Beyond T2 with three-electron density matrices: nitrogen trichloride (NCl₃) with N–Cl1 at 2.6 Å, (6e, 6o)

The model geometry is C3v, with these bond lengths in Å: each N–Cl 1.76. Angle: Cl1–N–Cl2 108°. From there N–Cl1 is set to 2.6 Å, the pieces moving rigidly. H is the Coulomb Hamiltonian of 6 electrons in the 6 natural orbitals of a ¹A′ CASSCF/cc-pVDZ solution, with 26 inner orbitals (16 a′, 10 a″) kept full. This finite model is defined by its integrals in double precision, and its lower bounds say nothing about the continuum.

Orbitals (Cs labels; main atomic weights):
1 (a″): σ(N–Cl2, N–Cl3); Cl2/Cl3 3p 55%, N 2p 44%
2 (a′): σ(N–Cl2, N–Cl3); N 2p 51%, Cl2/Cl3 3p 44%
3 (a′): σ(N–Cl1); Cl1 3p 52%, N 2p 45%
4 (a′): σ*(N–Cl1); N 2p 48%, Cl1 3p 46%
5 (a′): σ*(N–Cl2, N–Cl3); Cl2/Cl3 3p 49%, N 2p 34%
6 (a″): σ*(N–Cl2, N–Cl3); N 2p 49%, Cl2/Cl3 3p 43%

The determinant Φ with occupations |222000⟩ lies at −1432.6926 hartree. E is H's lowest singlet eigenvalue, in millihartree (mEh) from there, and −E will be called the correlation energy. How much of the gap that the two-electron conditions leave do the four three-electron conditions close, and which of them matter?

Energy bounds are rounded outwards (lower ones down, upper ones up). The gaps and percentages that follow come from the printed numbers, except the last sentence's shares, which are rounded to add up to 100%.

⟨H⟩ is linear in the one- and two-electron density matrices (the moments), so its minimum under conditions that every state obeys is a lower bound, here certified in interval arithmetic. The minimizing moments are called the optimum. With annihilators a, occupations n = a†a and their total N, ⟨B†B⟩ ≥ 0 for any linear combination B of monomials aa (D), a†a† (Q) or a†a (G). For aaa (T1) or a†aa (T2), the three-electron terms cancel in ⟨B†B + BB†⟩ ≥ 0. The moments are spin-invariant, and obey the sum rules ⟨X(N − 6)⟩ = ⟨XS_z⟩ = 0 for X = 1 or a†a.

Full CI (95 ¹A′ functions) gives a state Ψ with the leading weights |222000⟩ 0.721, |220200⟩ 0.220, |112011⟩ 0.015, |202020⟩ 0.0099, |022002⟩ 0.0072, |211110⟩ 0.0057. Ψ proves E ≤ −181.6634 and is numerically exact, so a lower bound's gap to that is its own slack. With two-electron moments alone:
conditions | E ≥ | gap | gap over −E | seconds
DQG | −189.81 | 8.1466 | 4.5% | 0.2
DQG+T1 | −184.11 | 2.4466 | 1.3% | 0.3
DQG+T1+T2 | −182.168 | 0.5046 | 0.28% | 1.2

T1 and T2 each ask only that a sum of two squares be positive. With three-electron moments as further unknowns, each square can be held positive alone: ⟨B†B⟩ ≥ 0 for B of type aaa (D3) and a†a†a† (Q3), which add up to T1, and a†aa (E3) and a†a†a (F3), which add up to T2. The sum rules, now also with X = a†a†aa, tie the 20 electron triples to the 15 pairs. The unknowns grow from 204 to 1,579, and the new conditions are matrices of these sizes, by spatial symmetry.
operators | a′ | a″
D3, Q3, spin 1/2 | 36 | 34
D3, Q3, spin 3/2 | 8 | 12
E3, F3, spin 1/2 | 112 | 104
E3, F3, spin 3/2 | 44 | 46

Each line below adds some of them to DQG+T1+T2. An eigenvalue is the least value of a condition's mean square over B with coefficients of norm 1, and the last column has those below −10⁻⁵ of the conditions left out, at the optimum found. That optimum is uncertified. Its three-electron moments do not enter ⟨H⟩ and need not be unique, so one violated inequality can sometimes be mended at no cost, even where the whole condition cannot.
added | E ≥ | gap over −E | share of the DQG+T1+T2 gap closed | seconds | eigenvalues
D3 and Q3 | −182.168 | 0.28% | 0% | 8.5 | E3 −0.0035, F3 −0.0035
E3 | −181.7181 | 0.030% | 89% | 11 | D3 −0.00002, Q3 −0.00052, F3 −0.00063
F3 | −181.7169 | 0.029% | 89% | 12 | D3 −0.00038, Q3 −0.00001, E3 −0.00061
E3 and F3 | −181.6890 | 0.014% | 95% | 14 | –
all four | −181.6884 | 0.014% | 95% | 14 | –

With D3 and Q3, the optimum violates F3, for example on orbitals 1, 2 [σ(N–Cl2, N–Cl3)], 4 [σ*(N–Cl1)] and 5, 6 [σ*(N–Cl2, N–Cl3)]. Take B₁ = a†₄↑a†₅↑a₁↑, B₂ = a†₁↑a†₄↑a₅↑ and B₃ = a†₂↓a†₄↑a₆↓, with B₁†B₂ = 0.
rounded mean of | Ψ | optimum
B₁†B₁ = n₁↑(1−n₄↑)(1−n₅↑) = n₁↑ − n₁↑n₄↑ − n₁↑n₅↑ + n₁↑n₄↑n₅↑ | 0.7257 | 0.7242
B₂†B₂ = (1−n₁↑)(1−n₄↑)n₅↑ | 0.0056 | 0.0050
B₃†B₃ = (1−n₂↓)(1−n₄↑)n₆↓ | 0.0042 | 0.0033
B₁†B₃ = −(1−n₄↑)a†₁↑a†₂↓a₆↓a₅↑ | −0.0419 | −0.0421
B₂†B₃ = −(1−n₄↑)a†₂↓a†₅↑a₆↓a₁↑ | 0.0017 | 0.0027
For B = B₁ − 7B₂ + 14B₃, the last column gives ⟨B†B⟩ = 0.7242 + 49×0.0050 + 196×0.0033 − 28×0.0421 − 196×0.0027 = −0.0920, against 0.3169 in Ψ. T2 lets this pass, because the optimum's ⟨BB†⟩ is about 55, which makes up for it. Imposing this 3×3 block alone gains next to nothing.

With E3, the optimum violates F3, for example on orbitals 1, 2 [σ(N–Cl2, N–Cl3)], 3 [σ(N–Cl1)] and 5, 6 [σ*(N–Cl2, N–Cl3)]. Take B₁ = a†₆↑a†₆↓a₃↓, B₂ = a†₅↑a†₅↓a₃↓, B₃ = a†₂↑a†₂↓a₃↓ and B₄ = a†₁↑a†₁↓a₃↓.
rounded mean of | Ψ | optimum
B₁†B₁ = n₃↓(1−n₆↑)(1−n₆↓) = n₃↓ − n₃↓n₆↑ − n₃↓n₆↓ + n₃↓n₆↑n₆↓ | 0.73617 | 0.73618
B₂†B₂ = n₃↓(1−n₅↑)(1−n₅↓) | 0.73130 | 0.73128
B₃†B₃ = (1−n₂↑)(1−n₂↓)n₃↓ | 0.01141 | 0.01120
B₄†B₄ = (1−n₁↑)(1−n₁↓)n₃↓ | 0.01002 | 0.00982
B₁†B₂ = n₃↓a†₅↑a†₅↓a₆↓a₆↑ | 0.00692 | 0.00694
B₁†B₃ = n₃↓a†₂↑a†₂↓a₆↓a₆↑ | −0.02644 | −0.02626
B₁†B₄ = n₃↓a†₁↑a†₁↓a₆↓a₆↑ | −0.07474 | −0.07498
B₂†B₃ = n₃↓a†₂↑a†₂↓a₅↓a₅↑ | −0.08658 | −0.08667
B₂†B₄ = n₃↓a†₁↑a†₁↓a₅↓a₅↑ | −0.04000 | −0.03989
B₃†B₄ = n₃↓a†₁↑a†₁↓a₂↓a₂↑ | 0.00720 | 0.00687
For B = 2B₁ + 3B₂ + 17B₃ + 16B₄, the last column gives ⟨B†B⟩ = 4×0.73618 + 9×0.73128 + 289×0.01120 + 256×0.00982 + 12×0.00694 − 68×0.02626 − 64×0.07498 − 102×0.08667 − 96×0.03989 + 544×0.00687 = −0.15666, against 0.13639 in Ψ. T2 lets this pass, because the optimum's ⟨BB†⟩ is about 118, which makes up for it. Imposing this 4×4 block alone gains next to nothing.

With F3, the optimum violates E3, for example on orbitals 1, 2 [σ(N–Cl2, N–Cl3)], 4 [σ*(N–Cl1)] and 5, 6 [σ*(N–Cl2, N–Cl3)]. Take B₁ = a†₄↓a₁↓a₁↑, B₂ = a†₄↓a₂↓a₂↑, B₃ = a†₄↓a₅↓a₅↑ and B₄ = a†₄↓a₆↓a₆↑.
rounded mean of | Ψ | optimum
B₁†B₁ = n₁↑n₁↓(1−n₄↓) = n₁↑n₁↓ − n₁↑n₁↓n₄↓ | 0.73485 | 0.73487
B₂†B₂ = n₂↑n₂↓(1−n₄↓) | 0.73250 | 0.73250
B₃†B₃ = (1−n₄↓)n₅↑n₅↓ | 0.01263 | 0.01258
B₄†B₄ = (1−n₄↓)n₆↑n₆↓ | 0.00873 | 0.00872
B₁†B₂ = (1−n₄↓)a†₁↑a†₁↓a₂↓a₂↑ | 0.00716 | 0.00714
B₁†B₃ = (1−n₄↓)a†₁↑a†₁↓a₅↓a₅↑ | −0.04000 | −0.03993
B₁†B₄ = (1−n₄↓)a†₁↑a†₁↓a₆↓a₆↑ | −0.07473 | −0.07480
B₂†B₃ = (1−n₄↓)a†₂↑a†₂↓a₅↓a₅↑ | −0.08658 | −0.08660
B₂†B₄ = (1−n₄↓)a†₂↑a†₂↓a₆↓a₆↑ | −0.02643 | −0.02617
B₃†B₄ = (1−n₄↓)a†₅↑a†₅↓a₆↓a₆↑ | 0.00693 | 0.00675
For B = 3B₁ + 3B₂ + 19B₃ + 20B₄, the last column gives ⟨B†B⟩ = 9×0.73487 + 9×0.73250 + 361×0.01258 + 400×0.00872 + 18×0.00714 − 114×0.03993 − 120×0.07480 − 114×0.08660 − 120×0.02617 + 760×0.00675 = −0.04659, against 0.08394 in Ψ. T2 lets this pass, because the optimum's ⟨BB†⟩ is about 165, which makes up for it. Imposing this 4×4 block alone gains next to nothing.

The optima can be compared with Ψ. In this selection, n with no arrow counts both spins, and S is an orbital's spin.
rounded mean of | Ψ | all four | DQG+T1+T2 | DQG
n₁ | 1.948 | 1.948 | 1.947 | 1.943
n₂ | 1.942 | 1.942 | 1.941 | 1.932
n₃ | 1.525 | 1.525 | 1.527 | 1.521
n₄ | 0.475 | 0.475 | 0.473 | 0.479
n₅ | 0.061 | 0.061 | 0.062 | 0.068
n₆ | 0.049 | 0.049 | 0.050 | 0.057
a†₄↑a†₄↓a₃↓a₃↑ | −0.419 | −0.419 | −0.418 | −0.424
a†₅↑a†₅↓a₂↓a₂↑ | −0.115 | −0.115 | −0.116 | −0.131
a†₆↑a†₆↓a₁↓a₁↑ | −0.099 | −0.099 | −0.100 | −0.116
S₅·S₆ | −0.013 | −0.013 | −0.014 | −0.018
S₁·S₆ | −0.007 | −0.007 | −0.007 | −0.007

So −181.6884 ≤ E ≤ −181.6634. The three-electron conditions divide the gap by about 0.5046/0.0250 = 20, for 12 times the run time. What is left is the sum of the certificate's squares in Ψ. In the one found, before rounding, E3 holds 48%, F3 holds 46%, Q3 holds 4% and the others 2%.